A one-dimensional cluster A₂B₂ with contact forces

The real line holds two bosons A of mass 5 and two bosons B of mass 3. H = Σpᵢ²/2mᵢ + Σgᵢⱼδ(xᵢ − xⱼ) over six pairs (ħ = 1), where g(AA) = 1, g(AB) = −1 and g(BB) = −1. Is A₂B₂ stable, and where is the bottom E of its spectrum?

Decimal bounds, including those on the margin of stability, are rounded outwards (lower ones down, upper ones up). Percentages come from the printed bounds.

A pair of reduced mass μ has the cusp exp(−κ|x|), with κ = −μg: κ(AA) = −1 × 5/2 = −5/2, κ(AB) = 1 × 15/8 = 15/8 and κ(BB) = 1 × 3/2 = 3/2. So AB is bound at −½ × 15/8 × 1 = −15/16 and B₂ is bound at −½ × 3/2 × 1 = −3/4.

Hall–Post: the internal kinetic energy is the sum of the pairs' relative ones with weights (mᵢ + mⱼ)/16, and each weight divides that pair's energy. Dropping the AA repulsion leaves E ≥ −4 × (15/16)/(1/2) − (3/4)/(3/8) = −19/2 = −9.5000.

Barta: E is at least the least Hψ/ψ of any positive ψ. The product ψ of the six cusps cancels every δ, and decays in each gap at the rate a = Σκ of the pairs spanning it. With vᵢ = −∂ᵢ ln ψ/mᵢ, the four orderings up to reflection have
ordering | a | v | Hψ/ψ = −Σ½mv² | probability
AABB | 5/4, 15/2, 21/4 | −1/4, −5/4, 3/4, 7/4 | −5/32 − 125/32 − 27/32 − 147/32 = −19/2 | 77/753
ABAB | 5/4, 11/4, 21/4 | −1/4, −1/2, −1/2, 7/4 | −5/32 − 3/8 − 5/8 − 147/32 = −23/4 | 70/251
ABBA | 5/4, 11/4, 5/4 | −1/4, −1/2, 1/2, 1/4 | −5/32 − 3/8 − 3/8 − 5/32 = −17/16 | 147/251
BAAB | 21/4, 11/4, 21/4 | −7/4, 1/2, −1/2, 7/4 | −147/32 − 5/8 − 5/8 − 147/32 = −167/16 | 25/753
The least value, in BAAB, proves E ≥ −167/16 = −10.4375. The probabilities go as 1/Πa, halved for ABBA and BAAB with no separate mirror image, and averaging gives E ≤ −1779/502 ≤ −3.5438.

The v need not be a gradient. Squaring ∂ᵢ + mᵢvᵢ proves E ≥ −max Σ½mv² whenever the separation speeds of two neighbours, before and after their exchange, add up to at least −2g: −2 for AA, 2 for AB and 2 for BB. The optimum rounds to this, with v reversed and negated in mirror images.
ordering | v | Σ½mv²
AABB | −0.03, −1.03, 0.38, 1.38 | 5.7277
ABAB | −0.77, −0.49, 0.1, 1.6 | 5.7074
ABBA | −1, −0.5, 0.5, 1 | 5.75
BAAB | −1.22, 0.5, −0.5, 1.22 | 5.7152
In AABB, for instance, AA has 2 × (−1) = −2, AB has 1.41 + 0.59 = 2 with ABAB and BB has 2 × 1 = 2. Hence E ≥ −5.75.

For an upper bound, let the rate in a gap depend freely on the two groups that it separates: a = 3.1 for A–AB₂, 4.7 for B–A₂B, 6.9 for A₂–B₂ and 4.4 for AB–AB.
ordering | probability | v | Σ½mv² | contacts Σga
AABB | 0.2340 | −0.62, −0.76, 11/15, 47/30 | 6.893 | 3.1 − 6.9 − 4.7 = −8.5
ABAB | 0.3669 | −0.62, −13/30, −0.06, 47/30 | 4.933 | −3.1 − 4.4 − 4.7 = −12.2
ABBA | 0.2781 | −0.62, −13/30, 13/30, 0.62 | 2.485 | −3.1 − 4.4 − 3.1 = −10.6
BAAB | 0.1210 | −47/30, 0.06, −0.06, 47/30 | 7.381 | −4.7 + 4.4 − 4.7 = −5
The unrounded entries give E ≤ −5.0108, and sums of 3, 8 and 24 such functions, with identical particles told apart and then symmetrized, give −5.1370, −5.2032 and −5.2191 (1.5 s).

Against E ≤ −5.2191, relative gaps are 82% for Hall–Post, 100% for Barta and 9.6% for the unrounded v, whose bound is −5.7224 (10 ms). Dropping the AA repulsion lowers that to −6.799. Uncertified, the optimum's multipliers (and the trial state) give probability 0.332 (0.380) to ABAB, 0.334 (0.262) to AABB and 0.160 (0.235) to ABBA, the trial state's three likeliest orderings, while ⟨δ⟩ is 0.25 (1.01) for AA, 2.32 (2.27) for AB and 2.42 (2.37) for BB.

The same bound on the fragments gives thresholds of at least −3.4995 for A + AB₂, −15/8 for AB + AB, at least −1.8262 for B + A₂B and −3/4 for A₂ + B₂. So A₂B₂ is stable, by at least 1.7196, or about 33% of |E|.